The one-dimensional soft-Coulomb model of [He–H–H–H–He]³⁺

Four electrons on a continuous line repel by w(r) = 1/√(r² + 2.25), in atomic units. Fixed nuclei of charges 2, 1, 1, 1 and 2 at x = −5.5, −4, −1.5, 2.5 and 5.5 attract each with v(x) = −2/√((x + 5.5)² + 2.25) − 1/√((x + 4)² + 2.25) − 1/√((x + 1.5)² + 2.25) − 1/√((x − 2.5)² + 2.25) − 2/√((x − 5.5)² + 2.25). E is the lowest singlet, and E′ the lowest triplet. Nuclear repulsion is not included.

Bounds, including those on v, orbital energies and Onsager's cost, are rounded outwards (lower ones down, upper ones up). Gaps and the percentage recovered come from the printed numbers.

Cutting the line at ±14 with Neumann conditions can only lower E, and v ≥ −0.573 outside. With one, two, three or four electrons out there, their repulsion dropped and the rest bounded as below, the energy is at least −5.467 − 0.573 = −6.040, −3.910 − 2 × 0.573 = −5.056, −2.165 − 3 × 0.573 = −3.884 or −4 × 0.573 = −2.292. So a lower bound for |x| < 14 holds on the whole line, up to −6.040.

At the nuclei, v(−5.5) = −4/3 − 1/√4.5 − 1/√18.25 − 1/√66.25 − 2/√123.25 = −2.342, v(−4) = −2/√4.5 − 2/3 − 1/√8.5 − 1/√44.5 − 2/√92.5 = −2.310, v(−1.5) = −2/√18.25 − 1/√8.5 − 2/3 − 1/√18.25 − 2/√51.25 = −1.991, v(2.5) = −2/√66.25 − 1/√44.5 − 1/√18.25 − 2/3 − 2/√11.25 = −1.893 and v(5.5) = −2/√123.25 − 1/√92.5 − 1/√51.25 − 1/√11.25 − 4/3 = −2.055. Inside the cuts, orbitals 1 to 6 have energies of at least −2.165, −1.867, −1.825, −1.635, −1.487, −1.280. Dropping w gives E ≥ −2 × 2.165 − 2 × 1.867 = −8.064.

Onsager: w is positive definite, so the four electrons with countercharges 0.9, 0.8, 0.4, 0.7 and 1 at −5.5, −4, −1.5, 2.5 and 5.5 have energy ≥ 0, self-terms included. In place of their repulsion, v becomes −1.1/√((x + 5.5)² + 2.25) − 0.2/√((x + 4)² + 2.25) − 0.6/√((x + 1.5)² + 2.25) − 0.3/√((x − 2.5)² + 2.25) − 1/√((x − 5.5)² + 2.25), at a cost of ½(4 + 0.9² + 0.8² + 0.4² + 0.7² + 1²)w(0) + 0.72w(1.5) + 0.32w(2.5) + 0.7w(3) + 0.64w(4) + 0.56w(6.5) + 0.4w(7) + 0.63w(8) + 0.8w(9.5) + 0.9w(11) ≤ 3.556. The new levels inside the cuts give E ≥ −2 × 0.942 − 2 × 0.814 − 3.556 = −7.068, recovering 70% of w's effect (about 1.43).

A preliminary trial state gives E ≤ −6.63. Bazley's inequality w ≥ P[P(w + c)⁻¹P]⁻¹P − c holds for any projection P and shift c > 0. If P keeps the orbital products with energy under the cutoff −6.63 + 6c, all others stay at or above −6.63, and a finite matrix gives the bound. Projected singly, the pairs in the orbitals (1,1,2,2), even or odd under exchange, would trade means for harmonic means:
pair | number | ⟨w⟩ | 1/⟨1/(w + 0.05)⟩ − 0.05
(1,1) even | 1 | 0.514 | 0.477
(1,2) odd | 3 | 0.159 − 0.008 ≈ 0.151 | 0.132
(1,2) even | 1 | 0.159 + 0.008 ≈ 0.167 | 0.135
(2,2) even | 1 | 0.394 | 0.304
First order is about −8.064 + 0.514 + 3 × 0.151 + 0.167 + 0.394 ≈ −6.536. The cutoff −6.33 keeps 182 singlets and gives −6.637. The best trial state's main configurations in the first eight orbitals have these uncertified weights.
orbitals | energy | in that matrix's lowest state | in the best trial state
(1,1,2,2) | −2 × 2.165 − 2 × 1.867 = −8.064 | 0.7981 | 0.7953
(1,1,2,3) | −2 × 2.165 − 1.867 − 1.825 = −8.022 | 0.1097 | 0.1089
(1,1,4,4) | −2 × 2.165 − 2 × 1.635 = −7.600 | 0.0172 | 0.0177
(1,1,2,6) | −2 × 2.165 − 1.867 − 1.280 = −7.477 | 0.0128 | 0.0130
(1,1,4,5) | −2 × 2.165 − 1.635 − 1.487 = −7.452 | 0.0079 | 0.0082
(2,2,3,3) | −2 × 1.867 − 2 × 1.825 = −7.384 | 0.0074 | 0.0079
(1,1,3,4) | −2 × 2.165 − 1.825 − 1.635 = −7.790 | 0.0074 | 0.0076
all others | – | 0.0395 | 0.0414

Rayleigh–Ritz with walls at ±14 gives upper bounds, and gaps are relative to w's effect, 1.43.
c | cutoff | Neumann states | lower | upper | gap | time
0.05 | −6.33 | 182 | −6.6365 | −6.6330 | 0.24% | 0.12 s
0.15 | −5.73 | 477 | −6.6349 | −6.6336 | 0.091% | 0.19 s
0.3 | −4.83 | 1442 | −6.63417 | −6.63384 | 0.023% | 1.3 s
So −6.63417 ≤ E ≤ −6.63384. The trial state has ⟨Σw⟩ ≈ 1.37 and largest natural occupations 1.972, 1.911, 0.085, 0.026, with 0.9167, 0.9015, 0.2694, 0.7450 and 1.1674 electrons nearest to x = −5.5, −4, −1.5, 2.5 and 5.5.

The same method encloses the other state.
state | bound without w (inside the cuts) | main orbitals and weight | lower | upper | minus E
lowest triplet | −8.022 | (1,1,2,3), 51% | −6.54676 | −6.54597 | [0.08708, 0.08820]

Moving the five nuclei gives:
spacings | nuclear repulsion | that plus E | E′ − E
0.5, 1.5, 3, 2 | 5.4701 | [−2.40413, −2.40369] | [0.17818, 0.17982]
1, 2, 3.5, 2.5 | 4.5370 | [−2.65718, −2.65636] | [0.12267, 0.12499]
1.5, 2.5, 4, 3 | 3.827586 | [−2.80659, −2.80625] | [0.08708, 0.08820]
2, 3, 4.5, 3.5 | 3.2875 | [−2.88605, −2.88507] | [0.06151, 0.06430]
3, 4, 5.5, 4.5 | 2.5438 | [−2.9319, −2.9304] | [0.0315, 0.0355]
The total falls at each step outwards.